Which of these lower bounds are real? 5 electrons in 7 orbitals of CH₃CH₂···H···BeH with H1 1.13 Å from C2 and 1.98 Å from Be

The reacting complex CH₃CH₂···H···BeH, with H1 1.13 Å from C2 and 1.98 Å from Be, in a straight line. Its heavy atoms lie in the xy plane. Bond lengths in Å: Be–H10 1.28. We keep 5 electrons in 7 delocalized ROHF/6-31G orbitals of the doublet, named by their main parts, and freeze the other 18. Filled in the mean field: 1 = σ(H1–C2), 2 = σ(Be–H10). Half filled: 3 = sp(Be). Empty: 4 = pz(Be), 5 = p(Be), 6 = σ*(Be–H10) − σ*(H1–C2), 7 = σ*(Be–H10) + σ*(H1–C2).
H = Σ h_pq E_pq + ½ Σ (pq|rs) (E_pq E_rs − δ_qr E_ps), where E_pq = a†_p↑ a_q↑ + a†_p↓ a_q↓. It is defined by its integrals rounded to whole millihartree, with h_pq = h_qp and (pq|rs) = (qp|rs) = (rs|pq). Only the (pq|pq) of at least 1 and the others of size 30 or more are shown.
h11 = −1908, h22 = −1626, h33 = −1400, h44 = −1240, h55 = −1240, h66 = −1015, h77 = −875, h16 = 65, h17 = −108, h26 = 32, h67 = 67
(11|11) = 648, (11|22) = 162, (11|33) = 311, (11|44) = 212, (11|55) = 212, (11|66) = 325, (11|77) = 488, (22|22) = 557, (22|33) = 279, (22|44) = 330, (22|55) = 330, (22|66) = 394, (22|77) = 288, (33|33) = 395, (33|44) = 333, (33|55) = 333, (33|66) = 299, (33|77) = 321, (44|44) = 365, (44|55) = 326, (44|66) = 288, (44|77) = 261, (55|55) = 366, (55|66) = 288, (55|77) = 261, (66|66) = 373, (66|77) = 362, (77|77) = 453
(12|12) = 2, (13|13) = 37, (14|14) = 2, (15|15) = 2, (16|16) = 55, (17|17) = 103, (23|23) = 19, (24|24) = 32, (25|25) = 32, (26|26) = 80, (27|27) = 36, (34|34) = 48, (35|35) = 48, (36|36) = 34, (37|37) = 32, (45|45) = 20, (46|46) = 22, (47|47) = 6, (56|56) = 22, (57|57) = 6, (67|67) = 168
(11|13) = −68, (11|17) = 55, (11|36) = −78, (11|67) = −203, (22|23) = −58, (22|26) = −80, (22|27) = −49, (22|36) = 67, (22|67) = 162, (33|13) = 34, (33|37) = −49, (44|13) = 34, (44|37) = −36, (44|67) = 52, (55|13) = 34, (55|37) = −36, (55|67) = 52, (66|26) = −53, (66|27) = −36, (66|67) = 31, (77|17) = 60, (77|36) = −32, (77|67) = −92
(13|67) = 40, (16|17) = −70, (23|26) = 33, (23|67) = −32, (26|27) = 52, (26|67) = −45, (36|67) = 63

Several shortcuts offer a lower bound on the lowest doublet level without proving a gap. The aim is to refute each with a trial state, or else to prove it properly. The exact low levels and their states were computed first, by diagonalization. No proof relies on them, but they were used to pose the problem, and help to choose where to start and when to stop. A ket such as |2udu000⟩ is the normalized, spin-adapted configuration with those occupations n1, n2, …, where u and d are single electrons that raise and lower the running spin by ½ (Condon–Shortley phases, creators in orbital order). Numbers are shown rounded, so 0.00 need not be exactly zero, and bounds are rounded outwards. Any number whose inputs aren't all shown comes from unrounded values, and a list of the lowest or largest may stop within a tie.

Setting up
E₁ ≤ E₂ ≤ … are the levels of H on the 490 doublet configurations of 5 electrons.
Measure energies from ⟨22u0000|H|22u0000⟩ = 2h11 + 2h22 + h33 + (11|11) + (22|22) + 4(11|22) + 2(11|33) + 2(22|33) − 2(12|12) − (13|13) − (23|23) = −2·1908 − 2·1626 − 1400 + 648 + 557 + 4·162 + 2·311 + 2·279 − 2·2 − 37 − 19 = −5495. The mean field of |22u0000⟩, F_pq = h_pq + Σ_r n_r [(pq|rr) − ½(pr|rq)], has F11 = −645.5, F22 = −477.5, F33 = −78.5, F44 = 119, F55 = 119, F66 = 570, F77 = 843, F13 = −18, F23 = −8, F36 = −9 and F37 = −23.5, with the rest at most 1.5 in size.
The lowest diagonal energies:
  |22u0000⟩ at 0
  ⟨220u000|H|220u000⟩ = F44 − F33 + ½(33|33) − (33|44) + ½(34|34) = 119 + 78.5 + ½·395 − 333 + ½·48 = 86 (sp(Be) → pz(Be))
  ⟨2200u00|H|2200u00⟩ = F55 − F33 + ½(33|33) − (33|55) + ½(35|35) = 119 + 78.5 + ½·395 − 333 + ½·48 = 86 (sp(Be) → p(Be))
  |2udu000⟩ at 311, |2ud0u00⟩ at 311, |2u20000⟩ at 327

A trial state for E₁
Let ψ be the normalized lowest state in a trial space of selected configurations, with the mean μ (an upper bound), the residual r = (H − μ)ψ and the variance σ² = |r|². Select |22u0000⟩ and |02u0002⟩. Their matrix's lower triangle:
  |22u0000⟩: 0
  |02u0002⟩: 103, 2332
Then μ = −4.5 and σ² = 39200. Here ψ = 1.00|22u0000⟩ − 0.04|02u0002⟩. The trial space holds the lowest configuration and the one that couples to it most. It was picked from seven simple trial spaces, favouring those for which the exact level shows that shortcuts fail. If the first level is E and the second is at least β > μ, then ⟨(H − E)(H − β)⟩ ≥ 0 gives Temple's bound E ≥ μ − σ²/(β − μ), whose last term is the loss.

The shortcuts (none of them proved, with Δ = H_ff − μ)
  (a) Temple's formula with the second Ritz value: β = 2336.5 gives −4.54 − 39200/2341 = −21.3
  (b) Temple's formula with the second diagonal energy: β = 86 gives −4.54 − 39223/90.54 = −437.8
  (c) Weinstein's μ − σ, as some level lies within σ of μ: −4.54 − √39220 = −202.6
  (d) Second order, μ − Σ r²/Δ, as if it overshot: −4.5 − (99²/2350 + 80²/1614 + 64²/2143 + …) = −29.4

What could they have missed?
A configuration with coupling r that lies Δ higher should lower a state by the gain √(Δ²/4 + r²) − Δ/2. The gains for ψ add up to 25, as if its residual lay 39200/25 = 1600 above μ, so any β much above 1600 is suspect. But the residual can't warn of a state that ψ barely couples to. Each low configuration, less the gains from those above it:
  |22u0000⟩: 0 − 28 = −28, with 1.00 in ψ
  |220u000⟩: 86 − 34 = 52, with r = 0
  |2200u00⟩: 86 − 34 = 52, with r = −1.0
  |2udu000⟩: 311 − 42 = 269, with r = 0

To second order, E₁ ≈ −29. So try to prove E₁ > −437.8, which takes a lower bound on E₁.

A lower bound on E₁
The bootstrap bounds an operator from below by writing it, at fixed electron number and spin, as a constant plus spin-summed squares |O|² = O†O of combinations of aa, a†a† or a†a (the P, Q and G conditions). Its certificates are checked exactly but not printed. The bootstrap of H itself gives E₁ ≥ −39.7. Below, S_pq = ½ a†_p σ a_q is a spin density. In |22u0000⟩ the squares add up to 39.7, with 10 from densities, 16 from spin densities, 4 from hole pairs and the rest from electron pairs. That includes 9.5 from 541|S_17 − 0.5S_16 − 0.08S_71 + …|² and 5.8 from 242|S_26 + 0.8S_27 − 0.3S_36 − 0.3S_66 − 0.09S_62 + …|².

Hence E₁ ≥ −39.7, which is above −202.6. So (b) and (c) are true.

To second order, E₁ ≈ −29. So try to prove E₁ < −21.3, which takes an upper bound on E₁.

Improving the trial state for E₁
Each addition cancels its share of σ², but brings new residuals.
Candidates to add:
  |2u02000⟩: r = −0.999·25 = −25, Δ = 385, gain 1.6, share 2%
  |2u00200⟩: r = −0.999·25 = −25, Δ = 386, gain 1.6, share 2%
  |20u2000⟩: r = 0.999·32 = 32, Δ = 864, gain 1.2, share 3%
  |20u0200⟩: r = 0.999·32 = 32, Δ = 865, gain 1.2, share 3%
  |20u0020⟩: r = 0.999·80 = 79.9, Δ = 1614, gain 3.95, share 16%
  |20u00ud⟩: r = 0.999·64 = 64, Δ = 2143, gain 1.9, share 10%
  |20u00du⟩: r = −0.999·36.77 = −36.7, Δ = 2011, gain 0.67, share 3%
  |02u0020⟩: r = 0.999·55 − 0.044·168 = 48, Δ = 2267, gain 1.0, share 6%
  |02u00ud⟩: r = −0.999·85.73 − 0.044·298 = −98.8, Δ = 2350, gain 4.1, share 25%
  |02u00du⟩: r = 0.999·49 + 0.044·172 = 57, Δ = 2218, gain 1.5, share 8%
This step's goal is to bring the upper bound on E₁ below −21.4. Steps of up to six configurations were tried, but the best of each size falls short of that. Add all but |2u00200⟩, |20u2000⟩, |20u0200⟩ and |20u00du⟩, the best six of these for μ. Then μ = −20.697 and σ² = 15300. Choosing by gain gives μ = −19.8, σ² = 19900. Choosing by share gives μ = −20.0, σ² = 14300.
The largest |r| are 43 on |20u0002⟩, 42 on |20u00du⟩ and 40 on |20200u0⟩. Totals above each cut:
  above 30: six configurations, gain 5.6, share 53%
  above 20: 13 configurations, gain 9.4, share 79%
Add all above 30, and then any whose new residuals are above it, which takes the trial space from eight to 15 configurations. Then μ = −26.78 and σ² = 7590.

Hence E₁ ≤ −26.7, which is below −21.3. So (a) is false.

To second order, E₁ ≈ −33.2. So try to prove E₁ < −29.4, which takes an upper bound on E₁.

Improving the trial state for E₁
The largest |r| are 29 on |202000u⟩, 27 on |u2000du⟩ and 27 on |u2d000u⟩. Add all above 20, and then any whose new residuals are above it, which takes the trial space from 15 to 25 configurations. Then μ = −31.48 and σ² = 2980.

Hence E₁ ≤ −31.4, which is below −29.4. So (d) is false.

Result
So E₁ lies in [−39.7, −31.4], a window of 8.3.
  (a) −21.3: false, by at least 10
  (b) −437.8: true, with at least 398 to spare
  (c) −202.6: true, with at least 162 to spare
  (d) −29.4: false, by at least 2
Diagonalization gives E₁ = −34.83 and E₂ = 42 (computed). So (b) reached a true bound from a false β.

A second case: 5 electrons in 7 orbitals of CH₃CH₂···H···BeH with H1 1.09 Å from C2 and 2.57 Å from Be

The reacting complex CH₃CH₂···H···BeH, with H1 1.09 Å from C2 and 2.57 Å from Be, in a straight line. Its heavy atoms lie in the xy plane. Bond lengths in Å: Be–H10 1.28. We keep 5 electrons in 7 localized ROHF/6-31G orbitals of the doublet, and freeze the other 18. Filled in the mean field: 1 = σ(H1–C2), 2 = σ(Be–H10). Half filled: 3 = sp(Be). Empty: 4 = pz(Be), 5 = p(Be), 6 = σ*(Be–H10), 7 = σ*(H1–C2).
Now H has these integrals:
h11 = −1821, h22 = −1581, h33 = −1308, h44 = −1170, h55 = −1170, h66 = −869, h77 = −920, h12 = 1, h13 = 2, h15 = −1, h16 = −10, h17 = −90, h23 = 16, h26 = 48, h36 = −12, h37 = −23, h57 = −1, h67 = 58
(11|11) = 676, (11|22) = 135, (11|33) = 238, (11|44) = 173, (11|55) = 173, (11|66) = 154, (11|77) = 636, (22|22) = 558, (22|33) = 280, (22|44) = 330, (22|55) = 330, (22|66) = 509, (22|77) = 141, (33|33) = 413, (33|44) = 337, (33|55) = 337, (33|66) = 303, (33|77) = 247, (44|44) = 365, (44|55) = 326, (44|66) = 327, (44|77) = 180, (55|55) = 365, (55|66) = 327, (55|77) = 180, (66|66) = 502, (66|77) = 161, (77|77) = 646
(13|13) = 11, (16|16) = 2, (17|17) = 159, (23|23) = 19, (24|24) = 33, (25|25) = 33, (26|26) = 116, (34|34) = 48, (35|35) = 48, (36|36) = 33, (37|37) = 14, (45|45) = 20, (46|46) = 26, (47|47) = 2, (56|56) = 26, (57|57) = 2, (67|67) = 1
(11|12) = −5, (11|13) = −46, (11|15) = 1, (11|16) = 21, (11|17) = 21, (11|23) = 11, (11|26) = 9, (11|36) = −34, (11|37) = 45, (11|67) = 3, (22|12) = 2, (22|13) = 11, (22|16) = −3, (22|17) = 15, (22|23) = −56, (22|26) = −96, (22|27) = 3, (22|36) = 57, (22|37) = −25, (22|67) = 6, (33|12) = 1, (33|13) = 22, (33|16) = −7, (33|17) = 36, (33|23) = 19, (33|26) = 22, (33|27) = −4, (33|36) = −43, (33|37) = −30, (33|67) = 6, (44|12) = 2, (44|13) = 16, (44|16) = −4, (44|17) = 22, (44|23) = 10, (44|26) = 30, (44|27) = −2, (44|36) = −1, (44|37) = −30, (44|67) = 4, (55|12) = 2, (55|13) = 16, (55|16) = −4, (55|17) = 22, (55|23) = 10, (55|26) = 30, (55|27) = −2, (55|36) = −1, (55|37) = −30, (55|67) = 4, (66|12) = 2, (66|13) = 13, (66|16) = −4, (66|17) = 20, (66|23) = −45, (66|26) = −102, (66|27) = 1, (66|36) = 46, (66|37) = −25, (66|67) = 7, (77|12) = −4, (77|13) = −38, (77|15) = 1, (77|16) = 18, (77|17) = 33, (77|23) = 12, (77|26) = 10, (77|36) = −36, (77|37) = 44, (77|67) = 4
(12|13) = 1, (12|17) = 1, (12|37) = −1, (13|16) = −4, (13|17) = 20, (13|23) = 1, (13|26) = 2, (13|27) = −1, (13|36) = −4, (13|37) = −8, (14|24) = 1, (14|34) = 3, (14|46) = 1, (15|25) = 1, (15|35) = 3, (15|56) = 1, (16|36) = 2, (16|37) = 2, (17|23) = 2, (17|26) = 2, (17|27) = −2, (17|36) = −9, (17|37) = −15, (17|67) = 7, (23|26) = 37, (23|27) = −2, (23|36) = −15, (23|37) = −2, (23|67) = −1, (24|34) = 25, (24|46) = 26, (24|47) = −4, (25|35) = 25, (25|56) = 26, (25|57) = −4, (26|27) = −1, (26|36) = −31, (26|37) = −4, (26|67) = −1, (27|36) = 1, (27|37) = 1, (34|46) = 17, (34|47) = −8, (35|56) = 17, (35|57) = −8, (36|37) = 1, (36|67) = −1, (37|67) = −2, (46|47) = −3, (56|57) = −3

Several shortcuts offer a lower bound on the lowest doublet level without proving a gap. The aim is to refute each with a trial state, or else to prove it properly. Again the exact levels and states were used to pose the problem, and help to choose where to start and when to stop.

Setting up
E₁ ≤ E₂ ≤ … are the levels of H on the 490 doublet configurations of 5 electrons.
Measure energies from ⟨22u0000|H|22u0000⟩ = 2h11 + 2h22 + h33 + (11|11) + (22|22) + 4(11|22) + 2(11|33) + 2(22|33) − (13|13) − (23|23) = −2·1821 − 2·1581 − 1308 + 676 + 558 + 4·135 + 2·238 + 2·280 − 11 − 19 = −5332. The mean field of |22u0000⟩ has F11 = −642.5, F22 = −482.5, F33 = −95.5, F44 = 116, F55 = 116, F66 = 625.5, F77 = 715, F13 = −11, F23 = −9.5, F36 = −20.5, F37 = −16 and F67 = 82.5, with the rest at most 1.5 in size.
The lowest diagonal energies:
  |22u0000⟩ at 0
  ⟨220u000|H|220u000⟩ = F44 − F33 + ½(33|33) − (33|44) + ½(34|34) = 116 + 95.5 + ½·413 − 337 + ½·48 = 105 (sp(Be) → pz(Be))
  ⟨2200u00|H|2200u00⟩ = F55 − F33 + ½(33|33) − (33|55) + ½(35|35) = 116 + 95.5 + ½·413 − 337 + ½·48 = 105 (sp(Be) → p(Be))
  |2udu000⟩ at 313.5, |2ud0u00⟩ at 313.5, |2u20000⟩ at 323

A trial state for E₁
Select |22u0000⟩ and |02u0002⟩. Their matrix's lower triangle:
  |22u0000⟩: 0
  |02u0002⟩: 159, 1811
Then μ = −13.85 and σ² = 21100. Here ψ = 1.00|22u0000⟩ − 0.09|02u0002⟩. The trial space holds the lowest configuration and the one that couples to it most. It was picked from six simple trial spaces, favouring those for which the exact level shows that shortcuts fail.

The shortcuts (none of them proved, with Δ = H_ff − μ)
  (a) Temple's formula with the second Ritz value: β = 1825 gives −13.85 − 21100/1839 = −25.3
  (b) Temple's formula with the second diagonal energy: β = 105 gives −13.9 − 21060/118.9 = −191.0
  (c) Weinstein's μ − σ, as some level lies within σ of μ: −13.9 − √21060 = −159.0
  (d) Second order, μ − Σ r²/Δ, as if it overshot: −13.9 − (116²/1486 + 25²/413 + 25²/413 + …) = −31.8
  (e) The line through the lowest configuration's and ψ's variance and mean, at zero variance: −13.85·45900/(45900 − 21100) = −25.6

What could they have missed?
The gains for ψ add up to 18, as if its residual lay 21100/18 = 1200 above μ, so any β much above 1200 is suspect. Each low configuration, less the gains from those above it:
  |22u0000⟩: 0 − 32 = −32, with 1.00 in ψ
  |220u000⟩: 105 − 39 = 66, with r = 0
  |2200u00⟩: 105 − 39 = 66, with r = 0
  |2udu000⟩: 313.5 − 43.6 = 270, with r = 0

To second order, E₁ ≈ −32. So try to prove E₁ > −191, which takes a lower bound on E₁.

A lower bound on E₁
The bootstrap of H itself gives E₁ ≥ −36.5. In |22u0000⟩ the squares add up to 36.5, with 9 from densities, 13 from spin densities, 4 from hole pairs and the rest from electron pairs. That includes 6.7 from 424|S_17 + 0.4S_26 − 0.4S_77 − 0.2S_11 − 0.09S_71 + …|² and 6.1 from 371|S_26 − 0.5S_17 − 0.4S_66 − 0.3S_36 − 0.08S_62 + …|².

Hence E₁ ≥ −36.5, which is above −159. So (b) and (c) are true.

To second order, E₁ ≈ −32. So try to prove E₁ < −25.3, which takes an upper bound on E₁.

Improving the trial state for E₁
Candidates to add:
  |2u02000⟩: r = −0.996·25 = −25, Δ = 413, gain 1.5, share 3%
  |2u00200⟩: r = −0.996·25 = −25, Δ = 413, gain 1.5, share 3%
  |20200u0⟩: r = −0.996·37 = −37, Δ = 1117, gain 1.2, share 6%
  |20u2000⟩: r = 0.996·33 = 33, Δ = 880, gain 1.2, share 5%
  |20u0020⟩ (σ(Be–H10)² → σ*(Be–H10)²): r = 0.9962·116 = 115.6, Δ = 1486, gain 8.9, share 63%
This step's goal is to bring the upper bound on E₁ below −25.4. Steps of fewer configurations were tried first, but the best of each size falls short of that. Add |2u02000⟩, |20200u0⟩ and |20u0020⟩, the best three of these for μ. Then μ = −25.8 and σ² = 6490. Choosing by gain gives μ = −25.6, σ² = 8070.

Hence E₁ ≤ −25.8, which is below −25.6. So (a) and (e) are false.

To second order, E₁ ≈ −32.13. So try to prove E₁ < −31.8, which takes an upper bound on E₁.

Improving the trial state for E₁
Candidates to add:
  |2ud00u0⟩: r = −16.3, Δ = 711, gain 0.37, share 4%
  |2u00200⟩ (σ(Be–H10) sp(Be) → p(Be)²): r = −23.6, Δ = 425, gain 1.3, share 9%
  |2u00020⟩ (σ(Be–H10) sp(Be) → σ*(Be–H10)²): r = 34.5, Δ = 1359, gain 0.88, share 18%
  |20u2000⟩ (σ(Be–H10)² → pz(Be)²): r = 32, Δ = 892, gain 1.1, share 16%
  |20u0200⟩ (σ(Be–H10)² → p(Be)²): r = 30, Δ = 892, gain 1.0, share 14%
  |u200002⟩: r = 18, Δ = 1686, gain 0.19, share 5%
  |022000u⟩ (σ(H1–C2)² → sp(Be) σ*(H1–C2)): r = −24.7, Δ = 1475, gain 0.41, share 9%
  |00u0022⟩: r = −22.4, Δ = 3315, gain 0.15, share 8%
This step's goal is to bring the upper bound on E₁ below −32.1. Steps of up to six configurations were tried, but the best of each size falls short of that. Add all but |u200002⟩ and |00u0022⟩, the best six of these for μ. Then μ = −31.0 and σ² = 2730. Choosing by share gives μ = −30.9, σ² = 2330.
The largest |r| are 22 on |00u0022⟩, 18 on |u200002⟩ and 15 on |2uu00d0⟩. Totals above each cut:
  above 20: one configuration, gain 0.15, share 18%
  above 10: eight configurations, gain 1.4, share 66%
  above 5: 19 configurations, gain 1.7, share 91%
This step's goal is to bring the upper bound on E₁ below −31.9. Of the cuts on |r| that were tried (20 and 10), take the highest that meets the goal. Add all above 10, and then any whose new residuals are above it, which takes the trial space from 11 to 20 configurations. Then μ = −32.66 and σ² = 1050.

Hence E₁ ≤ −32.6, which is below −31.8. So (d) is false.

Result
So E₁ lies in [−36.5, −32.6], a window of 3.9.
  (a) −25.31: false, by at least 7.2
  (b) −191.0: true, with at least 154 to spare
  (c) −159.0: true, with at least 122 to spare
  (d) −31.8: false, by at least 0.8
  (e) −25.6: false, by at least 7
Diagonalization gives E₁ = −33.35 and E₂ = 60 (computed). So (b) reached a true bound from a false β.